Three-spin clusters in a Heisenberg magnet on a graph of six sites and ten bonds

Site i has spin sᵢ and spin vector Sᵢ (ħ = 1). Enclose the lowest eigenvalue E₀ of
  (a) H = 3S₁·S₂ + S₁·S₃ + S₁·S₄ + 2S₂·S₅ + 3S₂·S₆ + 2S₃·S₄ + 2S₃·S₅ + 2S₃·S₆ + 2S₄·S₅ + 2S₄·S₆, with all spins 1/2
  (b) H = 4S₁·S₂ + S₁·S₃ + 4S₁·S₄ + 4S₂·S₅ + 4S₂·S₆ + 2S₃·S₄ + 4S₃·S₅ + S₃·S₆ + 4S₄·S₅ + 4S₄·S₆, with all spins 1/2

Bounds are rounded outwards (lower ones down, upper ones up). Percentages come from the rounded numbers as printed.

(a) Giving each term its own lowest eigenvalue, E₀ ≥ −15. On the doublets of three spins ½, the swaps 2Sᵢ·Sⱼ + ½ act as reflections in mirrors 60° apart. So a cluster with couplings u, v, w has the levels −(u + v + w)/4 ± R/2, with R² = u² + v² + w² − uv − uw − vw, and a quartet at (u + v + w)/4. Split H into these parts:
  (7/4)S₁·S₂ + (7/4)S₂·S₅ has R² = 49/16 + 49/16 − 49/16 = 49/16, minimum −7/4
  (5/4)S₁·S₂ + (5/4)S₂·S₆ has R² = 25/16 + 25/16 − 25/16 = 25/16, minimum −5/4
  (1/4)S₁·S₃ + (1/4)S₁·S₄ + (1/4)S₃·S₄ has R² = 1/16 + 1/16 + 1/16 − 1/16 − 1/16 − 1/16 = 0, minimum −3/16
  (3/4)S₁·S₃ + (3/4)S₃·S₆ has R² = 9/16 + 9/16 − 9/16 = 9/16, minimum −3/4
  (3/4)S₁·S₄ + (3/4)S₄·S₅ has R² = 9/16, minimum −3/4
  (3/2)S₂·S₆ + (3/2)S₄·S₆ has R² = 9/4 + 9/4 − 9/4 = 9/4, minimum −3/2
  (1/4)S₂·S₅ + (1/4)S₂·S₆ has R² = 1/16 + 1/16 − 1/16 = 1/16, minimum −1/4
  (5/4)S₃·S₄ + (5/4)S₃·S₅ + (5/4)S₄·S₅ has R² = 25/16 + 25/16 + 25/16 − 25/16 − 25/16 − 25/16 = 0, minimum −15/16
  (1/2)S₃·S₄ + (1/2)S₃·S₆ + (1/2)S₄·S₆ has R² = 1/4 + 1/4 + 1/4 − 1/4 − 1/4 − 1/4 = 0, minimum −3/8
  (3/4)S₃·S₅ + (3/4)S₃·S₆ has R² = 9/16, minimum −3/4
The shared terms add up: 7/4 + 5/4 = 3 for S₁·S₂; 7/4 + 1/4 = 2 for S₂·S₅; 5/4 + 3/2 + 1/4 = 3 for S₂·S₆; 1/4 + 3/4 = 1 for S₁·S₃, S₁·S₄; 1/4 + 5/4 + 1/2 = 2 for S₃·S₄; 3/4 + 1/2 + 3/4 = 2 for S₃·S₆; 3/4 + 5/4 = 2 for S₄·S₅; 3/2 + 1/2 = 2 for S₄·S₆; 5/4 + 3/4 = 2 for S₃·S₅. So E₀ ≥ −17/2 = −8.5.

For an upper bound, take 5a + 4b + 3c, where a = (1,2)(3,5)(4,6), b = (1,3)(2,6)(4,5), c = (1,4)(2,5)(3,6) are products of singlets (↑↓ − ↓↑)/√2. Between two of them, Sᵢ·Sⱼ is −3/4 or 3/4 times the overlap if their bonds link i to j in an odd or even number of steps, and otherwise 0. So
  ⟨a|H|a⟩ = (3/4)(−3 − 2 − 2) = −21/4
  ⟨a|b⟩ = 1/4, ⟨a|H|b⟩ = (3/16)(−3 − 1 − 1 − 2 − 3 + 2 − 2 − 2 − 2 − 2) = −3
  ⟨a|c⟩ = 1/4, ⟨a|H|c⟩ = (3/16)(−3 − 1 − 1 − 2 − 3 + 2 − 2 − 2 − 2 − 2) = −3
  ⟨b|H|b⟩ = (3/4)(−1 − 3 − 2) = −9/2
  ⟨b|c⟩ = 1/4, ⟨b|H|c⟩ = (3/16)(−3 − 1 − 1 − 2 − 3 + 2 − 2 − 2 − 2 − 2) = −3
  ⟨c|H|c⟩ = (3/4)(−1 − 2 − 2) = −15/4
and ⟨H⟩ = [25·(−21/4) + 40·(−3) + 30·(−3) + 16·(−9/2) + 24·(−3) + 9·(−15/4)]/[25 + 40·(1/4) + 30·(1/4) + 16 + 24·(1/4) + 9] = −346/49 ≤ −7.0612.

Hence −8.5 ≤ E₀ ≤ −7.0612, a gap of 20% of the trial energy's depth below the spectrum's mean (at 0). Numerically (uncertified) E₀ ≈ −7.1062, so the lower bound has 97% of the slack.

(b) Term by term, E₀ ≥ −24. Split H into these parts:
  3S₁·S₂ + 3S₂·S₅ has R² = 9 + 9 − 9 = 9, minimum −3
  S₁·S₂ + S₂·S₆ has R² = 1 + 1 − 1 = 1, minimum −1
  (1/2)S₁·S₃ + (1/2)S₁·S₄ + (1/2)S₃·S₄ has R² = 0, minimum −3/8
  (1/2)S₁·S₃ + (1/2)S₃·S₅ has R² = 1/4 + 1/4 − 1/4 = 1/4, minimum −1/2
  (5/2)S₁·S₄ + (5/2)S₄·S₅ has R² = 25/4 + 25/4 − 25/4 = 25/4, minimum −5/2
  S₁·S₄ + S₄·S₆ has R² = 1, minimum −1
  S₂·S₅ + S₃·S₅ has R² = 1, minimum −1
  3S₂·S₆ + 3S₄·S₆ has R² = 9, minimum −3
  (3/2)S₃·S₄ + (3/2)S₃·S₅ + (3/2)S₄·S₅ has R² = 9/4 + 9/4 + 9/4 − 9/4 − 9/4 − 9/4 = 0, minimum −9/8
  S₃·S₅ + S₃·S₆ has R² = 1, minimum −1
Here 3 + 1 = 4 for S₁·S₂, S₂·S₅; 1 + 3 = 4 for S₂·S₆, S₄·S₆; 1/2 + 1/2 = 1 for S₁·S₃; 1/2 + 5/2 + 1 = 4 for S₁·S₄; 1/2 + 3/2 = 2 for S₃·S₄; 1/2 + 1 + 3/2 + 1 = 4 for S₃·S₅; 5/2 + 3/2 = 4 for S₄·S₅. So E₀ ≥ −29/2 = −14.5.

For an upper bound, take 2a + 3b + 2c, where a = (1,2)(3,6)(4,5), b = (1,4)(2,6)(3,5), c = (1,3)(2,5)(4,6). So
  ⟨a|H|a⟩ = (3/4)(−4 − 1 − 4) = −27/4
  ⟨a|b⟩ = 1/4, ⟨a|H|b⟩ = (3/16)(−4 − 1 − 4 − 4 − 4 + 2 − 4 − 1 − 4 − 4) = −21/4
  ⟨a|c⟩ = 1/4, ⟨a|H|c⟩ = (3/16)(−4 − 1 − 4 − 4 − 4 + 2 − 4 − 1 − 4 − 4) = −21/4
  ⟨b|H|b⟩ = (3/4)(−4 − 4 − 4) = −9
  ⟨b|c⟩ = 1/4, ⟨b|H|c⟩ = (3/16)(−4 − 1 − 4 − 4 − 4 + 2 − 4 − 1 − 4 − 4) = −21/4
  ⟨c|H|c⟩ = (3/4)(−1 − 4 − 4) = −27/4
and ⟨H⟩ = [4·(−27/4) + 12·(−21/4) + 8·(−21/4) + 9·(−9) + 12·(−21/4) + 4·(−27/4)]/[4 + 12·(1/4) + 8·(1/4) + 9 + 12·(1/4) + 4] = −12.12.

Hence −14.5 ≤ E₀ ≤ −12.12, a gap of 20% of the trial energy's depth below the spectrum's mean (at 0). Numerically E₀ ≈ −12.2772, so the lower bound has 93% of the slack.